Anisotropic chiral Rabi model: which of two sectors lies lower

A doublet (σz = ±1, σ₊ = σ₋† = |↑⟩⟨↓|) couples to untruncated oscillators a and b. In units of a's quantum,
H = a†a + 0.5b†b + σz + 1.5(aσ₊ + a†σ₋) + 0.6(b†σ₊ + bσ₋).
E₁ is the lowest energy among the states that H connects to |0,0,↓⟩ (no quanta in a, none in b), and E₂ the same for |0,0,↑⟩. Enclose E₂ − E₁.

Bounds are rounded outwards (lower ones down, upper ones up), and pivots are rounded down. Gaps come from the printed numbers.

First sector. aσ₊ annihilates |0,0,↓⟩, and b†σ₊ and a†σ₋ alternately generate |0,0,↓⟩, |0,1,↑⟩, |1,1,↓⟩, |1,2,↑⟩, |2,2,↓⟩, …. In this chain d(n) = ⟨n|H|n⟩ and β(n) = ⟨n−1|H|n⟩², counting sites from 0.
|j,j,↓⟩: d(2j) = j + 0.5j − 1 = 1.5j − 1, β(2j) = 2.25j.
|j,j+1,↑⟩: d(2j+1) = j + 0.5(j+1) + 1 = 1.5j + 1.5, β(2j+1) = 0.36(j+1).
Thus d = −1, 1.5, 0.5, 3, 2, 4.5, 3.5, 6, … and β = 0, 0.36, 2.25, 0.72, 4.5, 1.08, 6.75, 1.44, ….

Second sector. bσ₋ annihilates |0,0,↑⟩, and a†σ₋ and b†σ₊ alternately generate |0,0,↑⟩, |1,0,↓⟩, |1,1,↑⟩, |2,1,↓⟩, |2,2,↑⟩, ….
|j,j,↑⟩: d(2j) = j + 0.5j + 1 = 1.5j + 1, β(2j) = 0.36j.
|j+1,j,↓⟩: d(2j+1) = (j+1) + 0.5j − 1 = 1.5j, β(2j+1) = 2.25(j+1).
Thus d = 1, 0, 2.5, 1.5, 4, 3, 5.5, 4.5, … and β = 0, 2.25, 0.36, 4.5, 0.72, 6.75, 1.08, 9, ….

In the first sector, ψ = (50, −23, 23, −7, 5, −1) has Σψ² = 3633 and Σdψ² = −2500 + 793.5 + 264.5 + 147 + 50 + 4.5 = −1240.5, and the links subtract 2(1150√0.36 + 529√2.25 + 161√0.72 + 35√4.5 + 5√1.08) ≥ 3399.1, so ⟨H⟩ ≤ (−1240.5 − 3399.1)/3633 ≤ −1.277. For any weight q > 0, a link can lower the energy by at most qψ(n)² + (β/q)ψ(n−1)², by a completed square. So H ≥ diag R, with R(n) = d(n) − q(n) − β(n+1)/q(n+1) and q(0) = 0. In the second sector, q(2j) = j and q(2j+1) = j+1 give
R(2j) = 1.5j + 1 − j − 2.25 = 0.5j − 1.25,
R(2j+1) = 1.5j − (j+1) − 0.36 = 0.5j − 1.36.
Beyond site 5, R(n) ≥ R(7) = 0.14 ≥ x = −1.209, so there the pivots of H − x, eliminated inwards by p(n) = d(n) − x − β(n+1)/p(n+1), are at least q(n). From q(6) = 3, rounding down:
p(5): 4.209 − 1.08/3 → 3.849
p(4): 5.209 − 6.75/3.849 → 3.455
p(3): 2.709 − 0.72/3.455 → 2.5
p(2): 3.709 − 4.5/2.5 → 1.909
p(1): 1.209 − 0.36/1.909 → 1.02
p(0): 2.209 − 2.25/1.02 → 0.003
All are positive, so E₂ ≥ −1.209 > −1.277 ≥ E₁.

Conversely, for E₂, ψ = (34, −50, 16, −13, 3, −2) has Σψ² = 4094 and Σdψ² = 1156 + 640 + 253.5 + 36 + 12 = 2097.5, and the links subtract 2(1700√2.25 + 800√0.36 + 208√4.5 + 39√0.72 + 6√6.75) ≥ 7039.8, so ⟨H⟩ ≤ (2097.5 − 7039.8)/4094 ≤ −1.207. For E₁, q(2j) = 1.25j and q(2j+1) = 1.25(j+1) give
R(2j) = 1.5j − 1 − 1.25j − 0.288 = 0.25j − 1.288,
R(2j+1) = 1.5j + 1.5 − 1.25(j+1) − 1.8 = 0.25j − 1.55.
Beyond site 5, R(n) ≥ R(7) = −0.8 ≥ x = −1.279, and from q(6) = 3.75:
p(5): 5.779 − 6.75/3.75 → 3.979
p(4): 3.279 − 1.08/3.979 → 3.007
p(3): 4.279 − 4.5/3.007 → 2.782
p(2): 1.779 − 0.72/2.782 → 1.52
p(1): 2.779 − 2.25/1.52 → 1.298
p(0): 0.279 − 0.36/1.298 → 0.001
Hence 0.068 ≤ E₂ − E₁ ≤ −1.207 + 1.279 = 0.072.

With more digits, and the two gaps' sum relative to the splitting of about 0.0699:
last site kept | E₁ | E₂ | both gaps/splitting | decided | time
1 | [−1.35, −1.13] | [−1.33, −1.08] | 6.7 | no | 5 ms
2 | [−1.300, −1.246] | [−1.244, −1.146] | 2.2 | yes | 5 ms
4 | [−1.2779, −1.2761] | [−1.2094, −1.2049] | 0.090 | yes | 7 ms
6 | [−1.277593, −1.277558] | [−1.207704, −1.207617] | 0.0017 | yes | 5 ms
8 | [−1.27758764, −1.27758726] | [−1.20767196, −1.20767107] | 1.8e-5 | yes | 6 ms
So 0.0699153 ≤ E₂ − E₁ ≤ 0.0699166 from the last row, against 1 without the coupling. The last row's upper states have ⟨a†a⟩ ≈ 0.171, ⟨b†b⟩ ≈ 0.332 and ⟨σz⟩ ≈ −0.678, against ⟨a†a⟩ ≈ 0.766, ⟨b†b⟩ ≈ 0.111 and ⟨σz⟩ ≈ −0.310 (uncertified).

With the couplings scaled by λ:
λ | E₂ − E₁
0.25 | [0.876, 0.877]
0.5 | [0.610, 0.611]
0.75 | [0.316, 0.317]
1 | [0.0699, 0.0700]
1.25 | [−0.0608, −0.0607]
1.5 | [−0.0958, −0.0957]
2 | [−0.0904, −0.0903]
Both levels are continuous in λ, so they cross between λ = 1 and 1.25.